The head of the 1 ← 0 band of ²⁰⁵Tl¹³C

For the ⁴Σ⁻ state of ²⁰⁵Tl¹³C, with electron spin ignored, let ρ = r/(2.282 Å) > 0 be the scaled bond length and z = 1 − 1/ρ. At rotational quantum number J, in cm⁻¹,

H_J = 0.2647(−d²/dρ² + J(J + 1)/ρ²) + V, V = 167900z² − 144000z³ − 145000z⁴ − 300000z⁵ + 3100000z⁶.

The constant B = 0.2647 belongs to the reduced mass 12.228 u. V was fitted to CCSD(T)/def2-TZVPP energies from 2.00 to 2.79 Å (rms error 2 cm⁻¹ about its unrounded minimum) and made to keep a single well outside that range; the rounded numbers define H_J.

Its eigenvalues are E(v, J), v = 0, 1, …. The R branch has lines R(J) = E(1, J + 1) − E(0, J). Find a J at which they stop rising and turn back, and prove it. All claims are about this model, not about experiment.

Bounds, including derived ones, are rounded outwards (lower ones down, upper ones up). Widths come from the rounded bounds, not all of which are printed.

An uncertified grid solution has rotational constants B₀ = 0.263769 and B₁ = 0.261901. With m = J + 1 the lines are then near 417.31 + 0.52567m − 0.001868m², highest at J ≈ 139.7. The centrifugal term −4Dm³, with D = 0.2647²/167900 = 4.17×10⁻⁷, moves this to 120.1, and the grid's own lines peak at J = 118. A proof needs opposite signs for

R(118) − R(117) = E(1, 119) − E(1, 118) − E(0, 118) + E(0, 117),
R(119) − R(118) = E(1, 120) − E(1, 119) − E(0, 119) + E(0, 118).

Upper bounds alone decide neither. Sharp lower bounds up to v = 1 need a rough one on v = 2. Sturm's theorem gives V ≥ 123700(z + 0.0058)² − 17 on z < 1. This Kratzer potential has the exact levels 123700·1.0058²·(1 − g/n²) − 17, with g = 123700/0.2647 = 467321.496 and n = v + ½ + √(g + (J + ½)²). Hence E(2, 117) ≥ 4445.3 (n = 696.133726), E(2, 118) ≥ 4504.3 (n = 696.303824), E(2, 119) ≥ 4563.7 (n = 696.475321) and E(2, 120) ≥ 4623.5 (n = 696.648216).

At J = 119, the 2 functions ρ^(777 + k) exp(−756ρ), k = 0, 1, have Ritz values θ = 3891.938, 4282.418, rounded up. The residuals (H − θᵢ)φᵢ of the Ritz vectors have the Gram matrix

G ≈ [35.42, −10.77; −10.77, 135.9].

The distances to 4563.7 are d = 671.8, 281.3. Lehmann's lower bounds are the eigenvalues of the matrix form of Temple's formula,

θᵢδᵢⱼ − Gᵢⱼ/√(dᵢdⱼ) ≈ [3891.885, 0.025; 0.025, 4281.934],

namely E(0, 119) ≥ 3891.884 and E(1, 119) ≥ 4281.933.

The table's first two rows take their upper bounds from ρ^777 to ρ^778, times exp(−756ρ), and each later row adds one power at either end. Widths of enclosures are relative to 2B = 0.5294, the spacing of lines near the band's origin. Bounds that are not printed are kept to 7 decimals. Lehmann's times leave out optimizing the Kratzer potential and the exponents.

lower bounds | width of E(0, 119) | width of E(1, 119) | R(118) − R(117) | R(119) − R(118) | time
Kratzer | 4450% | 12400% | [−90, 90] | [−90, 90] | 200 ms
Lehmann, 2 functions | 10% | 92% | [−0.6, 0.6] | [−0.6, 0.6] | 20 ms
Lehmann, 4 functions | 0.059% | 89% | [−0.47, 0.49] | [−0.48, 0.48] | 20 ms
Lehmann, 6 functions | 0.0037% | 0.058% | [0.00420, 0.00488] | [−0.00094, −0.00029] | 30 ms
Lehmann, 8 functions | 3.8×10⁻⁵% | 0.0023% | [0.004521, 0.004544] | [−0.000635, −0.000606] | 30 ms
Lehmann, 10 functions | 1.9×10⁻⁵% | 3.8×10⁻⁵% | [0.0045330, 0.0045335] | [−0.0006194, −0.0006188] | 40 ms

Both signs are first decided with 6 functions. The last row gives

J | E(0, J) | E(1, J + 1) | R(J)
117 | [3772.4246584, 3772.4246585] | [4222.7834623, 4222.7834624] | [450.3588038, 450.3588040]
118 | [3831.9372505, 3831.9372506] | [4282.3005876, 4282.3005878] | [450.3633370, 450.3633373]
119 | [3891.9073159, 3891.9073160] | [4342.2700339, 4342.2700341] | [450.3627179, 450.3627182]

So the R branch of ²⁰⁵Tl¹³C turns back at J = 118, about 33.1 cm⁻¹ above the band's origin. The rigid estimate 139.7 is 22 lines too late, and the corrected one, 120.1, is 2 lines too late.

Gaps and ratios use the printed bounds unless stated. Intermediate decimals and uncertified values are each rounded from full precision.